Barta bounds for the 2pσ level of ArH¹⁸⁺ at R = 0.25

An electron in ℝ³ has H = −½Δ − 18/r_A − 1/r_B in atomic units, with A and B fixed 0.25 apart. With ξ = (r_A+r_B)/0.25 and η = (r_B−r_A)/0.25, 2pσ is f(ξ)g(η), where f has no node and g has one node. We enclose its energy E without any integral.

Bounds are rounded outwards (lower ones down, upper ones up). Gaps come from the printed bounds.

For E = −32p², 2r_Ar_B(H−E) acts on fg as the sum of
X = −(ξ²−1)∂² − 2ξ∂ + p²(ξ²−1) − 4.75ξ and Y = −(1−η²)∂² + 2η∂ + p²(1−η²) − 4.25η.
X's lowest eigenvalue α and Y's second β grow with p and cancel at 2pσ, so α + β ≥ 0 at some p proves E ≥ −32p². Barta's inequality, applied between the nodes, keeps them within the ranges of Xf/f and Yg/g for trial functions with the right numbers of nodes. These ratios have poles unless Xf and Yg vanish at the nodes.

From below, take p = 1.197, t = (ξ−1)/(ξ+1) in [0,1), and f = (ξ+1)^(0.985) e^(−1.197ξ)h(t). Then Xf/f has the term (2.394×1.985 − 4.75)ξ ≥ 0.00209, and the rest is −3.34309 − 0.97023t − [t(1−t)²h″ + (1 − 4.818t − 0.97t²)h′]/h. Put h = exp(∫v dt) with v = 0.187. That makes the rest
−3.53009 − 0.10423t + 0.25133t² − 0.03497t³,
whose turning and end values are −3.53009 at t = 0, −3.54123 at 0.22 and −3.41796 at 1. Adding the ξ term's 0.00209, α ≥ −3.5392.
Put g = (η−0.642)exp(∫v dη) with v = ℓ + (η−0.642)(0.052 − 0.026η), where ℓ ≈ 1.09214 has the least degree that makes Yg vanish at 0.642. Then Yg/g = 1.43281 − 4.25η − 1.43281η² − (1−η²)(1.18966 + 0.09346η − 0.05034η² − 0.00357η³ + 0.00068η⁴) + 2η(1.05876 + 0.06869η − 0.026η²) − (−3.29831 − 2.23628η − 0.104η² + 0.052η³), the last bracket coming from differentiating the factor (η−0.642). That is
3.54146 + 0.01034η + 0.04857η² − 0.00697η³ − 0.05101η⁴ − 0.00357η⁵ + 0.00068η⁶,
whose turning and end values are 3.53990 at η = −1, 3.54887 at −0.72, 3.54091 at −0.11, 3.55740 at 0.68 and 3.53949 at 1. So β ≥ 3.5394, α + β ≥ 0.0002, and E ≥ −32(1.197)² ≥ −45.85. Here and below, coefficients are shown rounded, but each step and value uses the exact ones.

From above, take p = 1.1895, and f = (ξ+1)^(0.9966) e^(−1.1895ξ)h(t). Then Xf/f has the term (2.379×1.9966 − 4.75)ξ ≤ −0.0000886, and the rest is −3.3675 − 0.9932t − [t(1−t)²h″ + (1 − 4.7648t − 0.9932t²)h′]/h. Put h = exp(∫v dt) with v = 0.1725. That makes the rest
−3.5400 − 0.2010t + 0.2308t² − 0.0298t³,
whose turning and end values are −3.5400 at t = 0, −3.5866 at 0.48 and −3.5400 at 1. Adding the ξ term's −0.0000886, α ≤ −3.540.
Put g = (η−0.6415)exp(∫v dη) with v = ℓ + (η−0.6415)(0.0492 − 0.0194η), where ℓ ≈ 1.0901 has the least degree that makes Yg vanish at 0.6415. Then Yg/g = 1.4149 − 4.25η − 1.4149η² − (1−η²)(1.1821 + 0.0917η − 0.0373η² − 0.0024η³ + 0.0004η⁴) + 2η(1.0585 + 0.0616η − 0.0194η²) − (−3.3002 − 2.2190η − 0.0984η² + 0.0388η³)
= 3.5330 − 0.0056η + 0.0262η² + 0.0165η³ − 0.0376η⁴ − 0.0024η⁵ + 0.0004η⁶,
whose turning and end values are 3.5134 at η = −1, 3.5380 at −0.51, 3.5327 at 0.10, 3.5381 at 0.71 and 3.5304 at 1. So β ≤ 3.539, α + β ≤ −0.001, and E ≤ −32(1.1895)² ≤ −45.27.

At p = 1.197, α's floor −3.5392 becomes −4.32 without the coefficient 0.187. At p = 1.197, β's floor 3.5394 becomes 2.49 with the node 0.642 at 0.592, 3.04 with the node 0.642 at 0.692, 3.36 without the coefficient 0.052 and 3.45 without the coefficient −0.026. Without (ξ+1)^(0.985), Xf/f would fall like −2.356ξ and give no bound.

Tuning p, the nodes and the polynomials in the two exponents, of the listed degrees in t and η, gives these bounds on E. It starts from a fit to the finite-difference results below. The slack is how far the floors lie under α and β at the true p.
degrees | lower | upper | gap/(−E) | slack under α, β | time
0, 1 | −59.0 | −42.0 | 37% | 0.8, 0.2 | 50 ms
0, 2 | −54.5 | −42.6 | 26% | 0.8, 0.04 | 0.1 s
1, 3 | −45.82 | −45.30 | 1.1% | 0.005, 0.005 | 0.1 s
1, 4 | −45.77 | −45.35 | 0.92% | 0.005, 0.0006 | 0.1 s
2, 5 | −45.708 | −45.697 | 0.024% | 0.0006, 4×10⁻⁵ | 0.1 s
3, 7 | −45.70033 | −45.69994 | 0.00085% | 5×10⁻⁶, <10⁻⁶ | 0.2 s
4, 9 | −45.700253 | −45.700241 | 2.6×10⁻⁵% | <10⁻⁶, <10⁻⁶ | 0.2 s

Finite differences, uncertified, give E ≈ −45.7002 and α = −β ≈ −3.542, with g vanishing at η ≈ 0.642.